An off-centre donor in a parabolic well

The confinement has ω_z = 0.1. In effective atomic units and without spin, H = ½p² + 0.005(z − 0.5)² − 1/r. Enclose E, the second level with L_z = m = 0, in the 3D continuum.

Bounds, including intermediate ones, are rounded outwards (lower ones down, upper ones up), and each ε up to which W ≥ 0 is proved is rounded down. Gaps and percentages come from the printed numbers.

Expanded, H = H₀ − 1/r with H₀ = ½p² + 0.005z² − 0.005z + 0.00125. Its spectrum in the sector starts at E₀ = 0.5·0.1 = 0.05.

Dropping the harmonic terms leaves the Coulomb level n = 2, so E ≥ −1/8. Giving 0.48p² to the attraction puts its level n = 2 at −0.125/0.96. Then H₀ − 0.48p² starts at 0.05·√0.04 ≥ 0.0100. Together, E ≥ −0.1203.

To prove E ≥ ε, show that H − ε has at most one negative eigenvalue. For a share t of the kinetic energy, write H − ε = [t(p² + λ²)/2 − 1/r] + W. The bracket is diagonal in the Sturmians, which are Coulomb functions with the common exponent λ and ⟨1/r⟩ = 1. Its entries are tλn − 1, with n = radial nodes + ℓ + 1, so only the first few are negative. If W ≥ 0, then W ≥ WP(PWP)⁻¹PW for any projector P (Aronszajn), and with P on a few Sturmians that leaves a finite matrix.

Now P takes all Sturmians with n ≤ N. The upper bound is Rayleigh–Ritz's in the same shells, with its own λ, and both are checked in interval arithmetic.
N | functions | λ | t | lower | upper | gap/binding | seconds, given λ
2 | 3 | 0.65 | 0.61 | −0.0977 | −0.074 | 0.17 | 0.03
3 | 6 | 0.55 | 0.77 | −0.0925 | −0.0868 | 0.041 | 0.03
5 | 15 | 0.55 | 0.76 | −0.09087 | −0.09002 | 0.0061 | 0.03
7 | 28 | 0.8 | 0.4 | −0.090504 | −0.090370 | 9.5e-4 | 0.03
10 | 55 | 0.8 | 0.4 | −0.0904283 | −0.0904221 | 4.4e-5 | 0.02
14 | 105 | 0.8 | 0.4 | −0.09042443 | −0.09042431 | 8.5e-7 | 0.03
The binding energy obeys 0.14042431 ≤ E₀ − E ≤ 0.14042443, and relative gaps use its lower end. The earlier lower bounds fall short of the best upper one by 25% (free atom) and 21% (shared kinetic energy).

Keeping only the lowest angular momenta, at N = 10 and the same λ, with t searched afresh:
max ℓ | its weight in ψ at N = 14 (uncertified) | lower | upper
0 | 0.8086 | −0.172 | −0.070
1 | 0.0976 | −0.0999 | −0.078
2 | 0.0848 | −0.0928 | −0.0882
3 | 0.0035 | −0.09128 | −0.0890
4 | 0.0048 | −0.09062 | −0.09020

At N = 10 and λ = 0.8, a small t leaves more Sturmians with tλn < 1, and a large t makes W ≥ 0 fail sooner:
t | 1/(tλ) | W ≥ 0 is proved up to ε = | lower
0.04 | 31.3 | 0.0361 | none found
0.1 | 12.5 | 0.0154 | none found
0.2 | 6.25 | −0.0193 | −0.090449
0.4 | 3.13 | −0.0893 | −0.0904283
0.69 | 1.81 | −0.1930 | −0.193

The best Ritz function's moments (uncertified) are ⟨1/r⟩ ≈ 0.278, ⟨x² + y²⟩ ≈ 28.3, ⟨z²⟩ ≈ 5.58 and ⟨z⟩ ≈ 1.09.

Other levels, bounded the same way:
sector | level | lower | upper | level − E ≥ | ≤
m = 1 | 1 | −0.10360 | −0.10358 | −0.01318 | −0.01315
m = 2 | 1 | −0.02074 | −0.02073 | 0.06968 | 0.06970
m = 0 | 1 | −0.49396 | −0.49395 | −0.40354 | −0.40352

Varying the offset, which leaves E₀ the same:
offset | binding at least | at most
0.05 | 0.13875 | 0.13876
0.3 | 0.13939 | 0.13940
0.5 | 0.14042 | 0.14043
0.65 | 0.14137 | 0.14138